Local energies for Rydberg atoms with blockade on a graph of seven sites and ten bonds

The bonds ⟨ij⟩ are 1–2, 1–3, 2–3, 2–4, 2–5, 2–6, 3–4, 3–5, 3–6, 6–7. Each atom is 0 or 1 (excited, at energy δ), and bonded atoms are never both excited. Each allowed flip has amplitude −g. Enclose the lowest eigenvalue E₀ for
  (a) g = 3 on site 6, 1 on sites 1, 4, 5 and 2 elsewhere; δ = −3 on sites 2, 3, 7 and −1 elsewhere
  (b) g = 1; δ = 0

Bounds are rounded outwards (lower ones down, upper ones up). Percentages come from the rounded numbers as printed.

(a) No off-diagonal element is positive, so by Perron–Frobenius some ground state is nonnegative and has every symmetry. Up to the site permutations (1 4 5), (1 4) and (2 3), the amplitudes (with their weights) are ψ₁ on 0000000 (1), ψ₂ on 1000000 (3), ψ₃ on 0100000 (2), ψ₄ on 0000010 (1), ψ₅ on 0000001 (1), ψ₆ on 1001000 (3), ψ₇ on 1000010 (3), ψ₈ on 1000001 (3), ψ₉ on 0100001 (2), ψ₁₀ on 1001100 (1), ψ₁₁ on 1001010 (3), ψ₁₂ on 1001001 (3), ψ₁₃ on 1001110 (1), ψ₁₄ on 1001101 (1). The weight w counts the configurations that share an amplitude. H is symmetric for the squared norm Σ wψ², and ⟨H⟩ = Σ wψ(Hψ)/Σ wψ². On the amplitudes, H acts as
  (Hψ)₁ = −3ψ₂ − 4ψ₃ − 3ψ₄ − 2ψ₅
  (Hψ)₂ = −ψ₁ − ψ₂ − 2ψ₆ − 3ψ₇ − 2ψ₈
  (Hψ)₃ = −2ψ₁ − 3ψ₃ − 2ψ₉
  (Hψ)₄ = −3ψ₁ − ψ₄ − 3ψ₇
  (Hψ)₅ = −2ψ₁ − 3ψ₅ − 3ψ₈ − 4ψ₉
  (Hψ)₆ = −2ψ₂ − 2ψ₆ − ψ₁₀ − 3ψ₁₁ − 2ψ₁₂
  (Hψ)₇ = −3ψ₂ − ψ₄ − 2ψ₇ − 2ψ₁₁
  (Hψ)₈ = −2ψ₂ − ψ₅ − 4ψ₈ − 2ψ₁₂
  (Hψ)₉ = −2ψ₃ − 2ψ₅ − 6ψ₉
  (Hψ)₁₀ = −3ψ₆ − 3ψ₁₀ − 3ψ₁₃ − 2ψ₁₄
  (Hψ)₁₁ = −3ψ₆ − 2ψ₇ − 3ψ₁₁ − ψ₁₃
  (Hψ)₁₂ = −2ψ₆ − 2ψ₈ − 5ψ₁₂ − ψ₁₄
  (Hψ)₁₃ = −3ψ₁₀ − 3ψ₁₁ − 4ψ₁₃
  (Hψ)₁₄ = −2ψ₁₀ − 3ψ₁₂ − 6ψ₁₄
The row sums are −12, −9, −7, −7, −12, −10, −8, −9, −10, −11, −9, −10, −10, −11, so E₀ ≥ −12 (Gershgorin).

For any positive ψ, the lowest level is a weighted average of the entry-by-entry ratios Hψ/ψ, as the overlap of ψ with that nonnegative ground state shows. So the least ratio is a lower bound (Barta), while ⟨H⟩ is an upper bound. ψ = (4, 3, 2, 3, 4, 4, 3, 3, 3, 6, 4, 4, 5, 6) gives Hψ = (−34, −30, −20, −24, −41, −40, −26, −30, −30, −57, −35, −40, −50, −60), with ratios of about −8.5, −10, −10, −8, −10.25, −10, −8.67, −10, −10, −9.5, −8.75, −10, −10, −10. The least gives E₀ ≥ −41/4 = −10.25, and ⟨H⟩ = (−136 − 270 − 80 − 72 − 164 − 480 − 234 − 270 − 180 − 342 − 420 − 480 − 250 − 360)/(16 + 27 + 8 + 9 + 16 + 48 + 27 + 27 + 18 + 36 + 48 + 48 + 25 + 36) = −3738/389 ≤ −9.6092.

ψ = (11, 9, 7, 7, 14, 12, 7, 10, 11, 17, 10, 13, 14, 19) gives Hψ = (−104, −85, −65, −61, −138, −115, −68, −98, −108, −167, −94, −128, −137, −187), with ratios of about −9.45, −9.44, −9.29, −8.71, −9.86, −9.58, −9.71, −9.8, −9.82, −9.82, −9.4, −9.85, −9.79, −9.84. The least gives E₀ ≥ −69/7 ≥ −9.8572, and ⟨H⟩ = (−1144 − 2295 − 910 − 427 − 1932 − 4140 − 1428 − 2940 − 2376 − 2839 − 2820 − 4992 − 1918 − 3553)/(121 + 243 + 98 + 49 + 196 + 432 + 147 + 300 + 242 + 289 + 300 + 507 + 196 + 361) ≤ −9.6851.

Hence −9.8572 ≤ E₀ ≤ −9.6851, a gap of 4.7% of the trial energy's depth below the best unsymmetrized configuration (at −6). Numerically (uncertified) E₀ ≈ −9.6972, so the lower bound has 93% of the slack.

(b) Now
  (Hψ)₁ = −3ψ₂ − 2ψ₃ − ψ₄ − ψ₅
  (Hψ)₂ = −ψ₁ − 2ψ₆ − ψ₇ − ψ₈
  (Hψ)₃ = −ψ₁ − ψ₉
  (Hψ)₄ = −ψ₁ − 3ψ₇
  (Hψ)₅ = −ψ₁ − 3ψ₈ − 2ψ₉
  (Hψ)₆ = −2ψ₂ − ψ₁₀ − ψ₁₁ − ψ₁₂
  (Hψ)₇ = −ψ₂ − ψ₄ − 2ψ₁₁
  (Hψ)₈ = −ψ₂ − ψ₅ − 2ψ₁₂
  (Hψ)₉ = −ψ₃ − ψ₅
  (Hψ)₁₀ = −3ψ₆ − ψ₁₃ − ψ₁₄
  (Hψ)₁₁ = −ψ₆ − 2ψ₇ − ψ₁₃
  (Hψ)₁₂ = −ψ₆ − 2ψ₈ − ψ₁₄
  (Hψ)₁₃ = −ψ₁₀ − 3ψ₁₁
  (Hψ)₁₄ = −ψ₁₀ − 3ψ₁₂
The row sums are −7, −5, −2, −4, −6, −5, −4, −4, −2, −5, −4, −4, −4, −4, so E₀ ≥ −7.

ψ = (5, 4, 2, 3, 4, 4, 3, 3, 2, 4, 3, 3, 3, 3) gives Hψ = (−23, −19, −7, −14, −18, −18, −13, −14, −6, −18, −13, −13, −13, −13), with ratios of about −4.6, −4.75, −3.5, −4.67, −4.5, −4.5, −4.33, −4.67, −3, −4.5, −4.33, −4.33, −4.33, −4.33. The least gives E₀ ≥ −19/4 = −4.75, and ⟨H⟩ = (−115 − 228 − 28 − 42 − 72 − 216 − 117 − 126 − 24 − 72 − 117 − 117 − 39 − 39)/(25 + 48 + 8 + 9 + 16 + 48 + 27 + 27 + 8 + 16 + 27 + 27 + 9 + 9) = −169/38 ≤ −4.4473.

ψ = (18, 15, 5, 11, 13, 14, 10, 11, 4, 14, 10, 10, 10, 10) gives Hψ = (−79, −67, −22, −48, −59, −64, −46, −48, −18, −62, −44, −46, −44, −44), with ratios of about −4.39, −4.47, −4.4, −4.36, −4.54, −4.57, −4.6, −4.36, −4.5, −4.43, −4.4, −4.6, −4.4, −4.4. The least gives E₀ ≥ −23/5 = −4.6, and ⟨H⟩ = (−1422 − 3015 − 220 − 528 − 767 − 2688 − 1380 − 1584 − 144 − 868 − 1320 − 1380 − 440 − 440)/(324 + 675 + 50 + 121 + 169 + 588 + 300 + 363 + 32 + 196 + 300 + 300 + 100 + 100) = −8098/1809 ≤ −4.4765.

Hence −4.6 ≤ E₀ ≤ −4.4765, a gap of 2.8% of the trial energy's depth below the best unsymmetrized configuration (at 0). Numerically E₀ ≈ −4.4780, so the lower bound has 99% of the slack.